An electron and a repulsive charge in a disc with a magnetic field: local-energy bounds

In effective atomic units, H = ½(−i∇ + A)² + 1/r acts in the 2D continuum region r < 1.5, with ψ = 0 at r = 1.5. The vector potential A_φ = ½r describes a uniform field B = 1. States go as e^(imφ). Bound E, the lowest level with m = −1, from both sides. Levels are counted within that sector.

Bounds, including intermediate ones, are rounded outwards (lower ones down, upper ones up). Gaps and shortfalls come from the printed numbers.

Here ½(m/r + A_φ)² = 0.5/r² − 0.5 + 0.125r². Since 1/r − 0.5 + 0.125r² ≥ 43/96, and the lowest level without it is at least 3.262, E ≥ 3.709.

Put r = 1.5x and write the radial function as r f(x). On 0 < x < 1,
  Hf = [−64x f″ − 192f′ + (192 − 144x + 81x³)f]/(288x).
The boundary condition is f(1) = 0. If f > 0 inside, E lies between the extremes of the local energy e = Hf/f (Barta). For e to stay finite, f needs f′(0) = f(0) (the cusp) and f″(1) = −3f′(1).

For f = a₀ + a₁x + a₂x² + a₃x³ that means a₀ − a₁ = 0, a₀ + a₁ + a₂ + a₃ = 0 and 3a₁ + 8a₂ + 15a₃ = 0, so f = 7 + 7x − 27x² + 13x³ = (1 − x)(7 + 14x − 13x²). Then e = (4720 − 1504x + 813x² + 378x³ − 351x⁴)/(672 + 1344x − 1248x²), which is least near x = 0.58 and greatest at x = 0, so 4.02 ≤ E ≤ 295/42.

Degree 4 allows:
  f = (1 − x)(3 + 6x − 3x² − 2x³) = 3 + 3x − 9x² + x³ + 2x⁴,
  f′ = 3 − 18x + 3x² + 8x³,
  f″ = −18 + 6x + 24x²,
  288x·Hf = 4752x − 3120x² − 1341x³ + 483x⁴ − 1017x⁵ + 81x⁶ + 162x⁷,
  e = (1584 + 544x + 97x² + 258x³ − 81x⁴ − 54x⁵)/(288 + 576x − 288x² − 192x³).
Expand both polynomials in x^j(1 − x)^(5 − j):
j | numerator | denominator | ratio
0 | 1584 | 288 | 5.50
1 | 8464 | 2016 | 4.20
2 | 18113 | 4896 | 3.70
3 | 19653 | 5280 | 3.72
4 | 10822 | 2496 | 4.34
5 | 2348 | 384 | 6.11
The denominators are positive, so f has no other zero and e is a weighted mean of the ratios. Rows 2 and 5, rounded outwards, prove 3.69 ≤ E ≤ 6.12.

Degree 5 does better:
  f = (1 − x)(5 + 10x − 2x² − 13x³ + 6x⁴) = 5 + 5x − 12x² − 11x³ + 19x⁴ − 6x⁵,
  f′ = 5 − 24x − 33x² + 76x³ − 30x⁴,
  f″ = −24 − 66x + 228x² − 120x³,
  288x·Hf = 6384x + 7536x² − 29163x³ + 19077x⁴ − 4860x⁵ − 27x⁶ + 1539x⁷ − 486x⁸,
  e = (2128 + 4640x − 5081x² + 1278x³ − 342x⁴ − 351x⁵ + 162x⁶)/(480 + 960x − 192x² − 1248x³ + 576x⁴).
Expand both polynomials in x^j(1 − x)^(6 − j):
j | numerator | denominator | ratio
0 | 2128 | 480 | 4.433
1 | 17408 | 3840 | 4.533
2 | 50039 | 11808 | 4.238
3 | 69914 | 17184 | 4.069
4 | 51326 | 12480 | 4.113
5 | 18443 | 4320 | 4.269
6 | 2434 | 576 | 4.226
Rows 3 and 1, rounded outwards, prove 4.068 ≤ E ≤ 4.534. Subdivision sharpens that to 4.160 ≤ E ≤ 4.452, with e least near x = 0.61.

The next level in the sector is Δ ≈ 8.06 higher. Polynomials fitted to flatten e about a numerical solution's energy, checked exactly, give:
degree | lower | upper | gap/Δ | seconds
5 | 4.11 | 4.29 | 0.022 | 0.006
7 | 4.1921 | 4.1962 | 5.1e-4 | 0.01
9 | 4.194081 | 4.194140 | 7.3e-6 | 0.01
11 | 4.19411050 | 4.19411102 | 6.5e-8 | 0.02

At E ≈ 4.19411 the eigenfunction's series begins 1 + x − 2.27x² − 1.86x³ + 1.81x⁴ + 1.32x⁵, and f/5 begins 1 + x − 2.4x² − 2.2x³ + 3.8x⁴ − 1.2x⁵. The printed f of degree 5 has ⟨r⟩ ≈ 0.8555, against 0.8572 for the eigenfunction (both uncertified). Its bounds are 0.036 Δ apart, while its mean energy is only 2.0e-5 Δ above E (from unrounded values). The comparison bound falls short of the best upper bound by 0.060 Δ (potential's minimum).

Local-energy bounds on the same level with ∂ψ/∂r = −σψ at r = 1.5:
σ | lower | upper
0 | 1.3623 | 1.3624
0.7 | 1.9594 | 1.9595
7 | 3.5490 | 3.5491
∞ (ψ = 0) | 4.1941 | 4.1942